Ten pairs in 20 levels of a rectangular box, with constant pairing

A grain has 20 twofold levels at ε₁, …, ε₂₀ = 0, 1.5, 2.3, 3.1, 5, 5.5, 8.1, 8.3, 9.1, 9.7, 9.9, 10.4, 11.4, 13.9, 14, 15.4, 16.4, 18.2, 18.8, 19. With b_i† creating a pair in level i and n_i = b_i†b_i = 0 or 1, H = Σ 2ε_i n_i − Σ G_ij b_i†b_j, where G_ij = 0.3 for all i and j. Bound the lowest energy E of 20 electrons that are all paired (184,756 states).

Bounds are rounded outwards (lower ones down, upper ones up). Gaps come from the printed numbers.

The best single filling of ten levels gives E ≤ 105.2 − 3 = 102.2. Second-order perturbation theory lowers that by 0.3²/0.4 + 0.3²/1.4 + 0.3²/1.6 + 0.3²/2.6 + … (100 terms) ≈ 0.985, to 101.215, which the bounds below show to be over E. ⟨H⟩ is linear in the positive matrix P_ij = ⟨b_i†b_j⟩ of trace 10, and a single pair's energies are ≥ −0.52, 2.51, 4.24, 5.90, …, so E ≥ 10·(−0.52) = −5.20. Yang's cap of 10·11/20 = 11/2 on P's eigenvalues gives E ≥ (11/2)·(−0.52) + (9/2)·2.51 ≥ 8.43.

Projected BCS gives E ≤ 100.087 and diagonalization gives E ≤ 99.964, a gain of 2.236 on the single filling, and gaps are shares of that. Minimizing ⟨H⟩ under more and more conditions that every state obeys (⪰ 0 marks a Gram matrix) gives lower bounds:
(1) P ⪰ 0, ⟨n_i⟩ ≤ 1 and Σ⟨n_i⟩ = 10 (210 moments, 70 ms): E ≥ 65.153, gap 1557%. This optimum has |P(1,2)| = 1.00, above √((1 − ⟨n₁⟩)(1 − ⟨n₂⟩)) = √((1 − 1.00)(1 − 1.00)), which (2) forbids.
(2) Holes, ⟨b_i b_j†⟩ ⪰ 0 (210 moments, 90 ms): E ≥ 98.597, gap 61%.
(3) Positive density matrices for all 190 sets of two levels (400 moments, 0.6 s): E ≥ 98.597, no gain to these digits.
(4) ⟨n_i n_j⟩ ⪰ 0 and Σ_j ⟨n_i n_j⟩ = 10⟨n_i⟩ (400 moments, 0.7 s): E ≥ 99.863, gap 4.5%.
(5) The 40 matrices ⟨m b_i†b_j + (1 − m) b_j b_i†⟩ ⪰ 0, with m = n_k or 1 − n_k and i, j ≠ k (400 moments, 1 s): E ≥ 99.863, no gain to these digits.
At (5), dropping (2) gives 99.813, (3) gives 98.717 and (4) gives 99.515.

Some of the moments at some of these optima (uncertified), beside the trial states':
optimum | (1) | (2) | (4) | projected BCS | diagonalization
⟨n₁⟩ | 1.00 | 0.99 | 0.99 | 1.00 | 0.99
⟨n₇⟩ | 1.00 | 0.81 | 0.92 | 0.92 | 0.92
⟨n₈⟩ | 1.00 | 0.77 | 0.90 | 0.90 | 0.91
⟨n₉⟩ | 0.60 | 0.50 | 0.80 | 0.80 | 0.80
⟨n₁₀⟩ | 0.38 | 0.50 | 0.58 | 0.58 | 0.58
⟨n₁₁⟩ | 0.33 | 0.50 | 0.44 | 0.44 | 0.44
⟨n₁₂⟩ | 0.25 | 0.50 | 0.23 | 0.24 | 0.24
⟨n₁₃⟩ | 0.15 | 0.35 | 0.10 | 0.10 | 0.09
⟨n₁₄⟩ | 0.07 | 0.06 | 0.03 | 0.02 | 0.02
⟨n₂₀⟩ | 0.02 | 0.01 | 0.01 | 0.01 | 0.01
P(10,1) | 0.62 | 0.06 | 0.04 | 0.04 | 0.04
P(10,9) | 0.48 | 0.50 | 0.21 | 0.24 | 0.23
P(10,11) | 0.36 | 0.50 | 0.40 | 0.32 | 0.34
P(10,12) | 0.31 | 0.50 | 0.27 | 0.27 | 0.27
P(10,20) | 0.09 | 0.07 | 0.04 | 0.05 | 0.04
P's top eigenvalue | 10.00 | 3.27 | 1.94 | 1.92 | 1.91

So E is 99.863 to 99.964, with the lower bound from step (4), whose own certificate isn't printed. Other sectors are bounded by separate runs of step (5) and of the trial states. With levels 10 and 11 blocked by single electrons (energy 9.7 + 9.9) and nine pairs in the rest, the total is 101.920 to 101.943. Breaking that pair changes the energy by 1.956 to 2.080, against 0.2 without interaction. With levels 9 and 11 blocked by single electrons (energy 9.1 + 9.9) and nine pairs in the rest, the total is 102.394 to 102.427. Breaking that pair changes the energy by 2.430 to 2.564, against 0.8 without interaction.